Band bottom of a simple cubic array of quantum dots with space group Pm3̄m

A particle in the infinite continuum has H = −∇²/(4π²) + V. The cell is spanned by perpendicular vectors of length 1. With centres in fractional coordinates, V = −0.4 in a ball of radius 0.42 centred at (0, 0, 0); V = −0.8 in a ball of radius 0.32 centred at (1/2, 1/2, 1/2); and V = 0 elsewhere. Bound its least energy E₀.

Bounds are rounded outwards (lower ones down, upper ones up), and each term in a sum's upper bound is rounded up. Percentage widths come from the printed numbers.

The balls fill f = (4π/3)×0.42³ ≈ 0.31034 and (4π/3)×0.32³ ≈ 0.137258 of the cell. So ⟨V⟩ ≈ −0.233942, its variance is σ² ≈ 0.08277, and −0.8 ≤ E₀ ≤ −0.2339. Wave vectors are listed in the reciprocal basis, so exp(2πi G·r) is periodic for integers G = (h, j, l), and |G|² = h² + j² + l². The ground state is periodic, and every wave but the constant has kinetic energy t = |G|² ≥ 1. Temple's bound is ⟨V⟩ − σ²/(1 − 0.8 − ⟨V⟩) ≥ −0.425. Capping all those t at 1 lowers H to 1 + V minus the projector on the constant. So E is a lower bound if 1 + V − E is positive, with harmonic mean at least 1. At E = −0.337 that mean is 1/(0.31034/0.937 + 0.137258/0.537 + 0.552402/1.337) ≈ 1.00003.

The Fourier coefficients are V(G) = Σ V f F S, where F = 3(sin x − x cos x)/x³ at x = 2π|G| × radius, and S is the mean of exp(−2πi G·r) over the centres. Let w sum |V(G)|² over a set of equivalent G, so that by Parseval the w total σ². Off the constant, H ≥ t − 0.8, so by the Schur complement any E below 0.2 with Σ w/(t − 0.8 − E) ≤ ⟨V⟩ − E is a lower bound. Try E = −0.2735, with F and w calculated from unrounded values:

G | count | t | x | F | S | w | w/(t − 0.5265) ≤
(1, 0, 0) | 6 | 1 | 2.64, 2.01 | 0.456, 0.650 | 1, −1 | 0.001304 | 0.00276
(1, 1, 0) | 12 | 2 | 3.73, 2.84 | 0.147, 0.393 | 1, 1 | 0.045207 | 0.03069
(1, 1, 1) | 8 | 3 | 4.57, 3.48 | −0.011, 0.209 | 1, −1 | 0.0047381 | 0.00192
(2, 0, 0) | 6 | 4 | 5.28, 4.02 | −0.075, 0.083 | 1, 1 | 2.91×10⁻⁷ | 0.00001
(2, 1, 0) | 24 | 5 | 5.90, 4.50 | −0.085, −0.0004 | 1, −1 | 0.002676 | 0.00060
(2, 1, 1) | 24 | 6 | 6.46, 4.92 | −0.069, −0.051 | 1, 1 | 0.0047583 | 0.00087
(2, 2, 0) | 12 | 8 | 7.46, 5.69 | −0.014, −0.086 | 1, 1 | 0.001491 | 0.00020
(3, 0, 0) | 6 | 9 | 7.92, 6.03 | 0.009, −0.083 | 1, −1 | 0.0006322 | 0.00008
(2, 2, 1) | 24 | 9 | 7.92, 6.03 | 0.009, −0.083 | 1, −1 | 0.002529 | 0.00030

The remaining 0.01943, or 23% of σ², has t ≥ 10 and adds at most 0.00206. The total, 0.03949, is under ⟨V⟩ − E ≥ 0.03955, so E₀ ≥ −0.2735, which beats −0.337.

Now keep all waves below t = Λ, and write [g] for a function's matrix in them. Schur's bound subtracts ([V²] − [V]²)/(Λ − 0.8 − E) from [V]. Capping the kinetic energy at Λ replaces [V] by [1/(Λ + V − E)]⁻¹ − Λ + E, since a positive g is at least [1/g]⁻¹. Either way, E is a lower bound if t plus that matrix has no eigenvalue below E.

waves | Λ | Ritz (upper) | Schur | capped | width/(⟨V⟩ − E₀) | time
1 | 1 | −0.23 | −0.38 | −0.34 | 332% | 4 ms
19 | 3 | −0.261 | −0.279 | −0.277 | 48% | 5 ms
57 | 6 | −0.2653 | −0.2706 | −0.2704 | 15% | 11 ms
147 | 11 | −0.2664 | −0.2685 | −0.2684 | 6.0% | 36 ms
389 | 21 | −0.26692 | −0.26766 | −0.26765 | 2.2% | 0.2 s
1021 | 40 | −0.26710 | −0.26738 | −0.26737 | 0.81% | 2.7 s

So −0.26737 ≤ E₀ ≤ −0.26710. The table's percentages take ⟨V⟩ − E₀ as 0.033158. From 147 waves on, the width falls about as Λ^−1.6. The Ritz state has kinetic energy 0.040, and 30% and 24% of its weight in the two sets of balls, which fill 31% and 14%.

Second-order perturbation theory has Σw/t ≈ 0.001304 + 0.022604 + 0.001579 + 7×10⁻⁸ + 0.000535 + 0.000793 + 0.000186 + 0.000070 + 0.000281, plus at most 0.00195. Its energy, in [−0.2633, −0.2612], is provably too high.

At other strengths:

V scaled by | ⟨V⟩ | capped, one wave | E₀ from 389 waves
−1 | 0.2339 | 0.1680 | [0.20881, 0.20942]
0.25 | −0.0585 | −0.0640 | [−0.06034, −0.06029]
1 | −0.2339 | −0.3370 | [−0.26765, −0.26692]
4 | −0.9358 | −2.4061 | [−1.803, −1.790]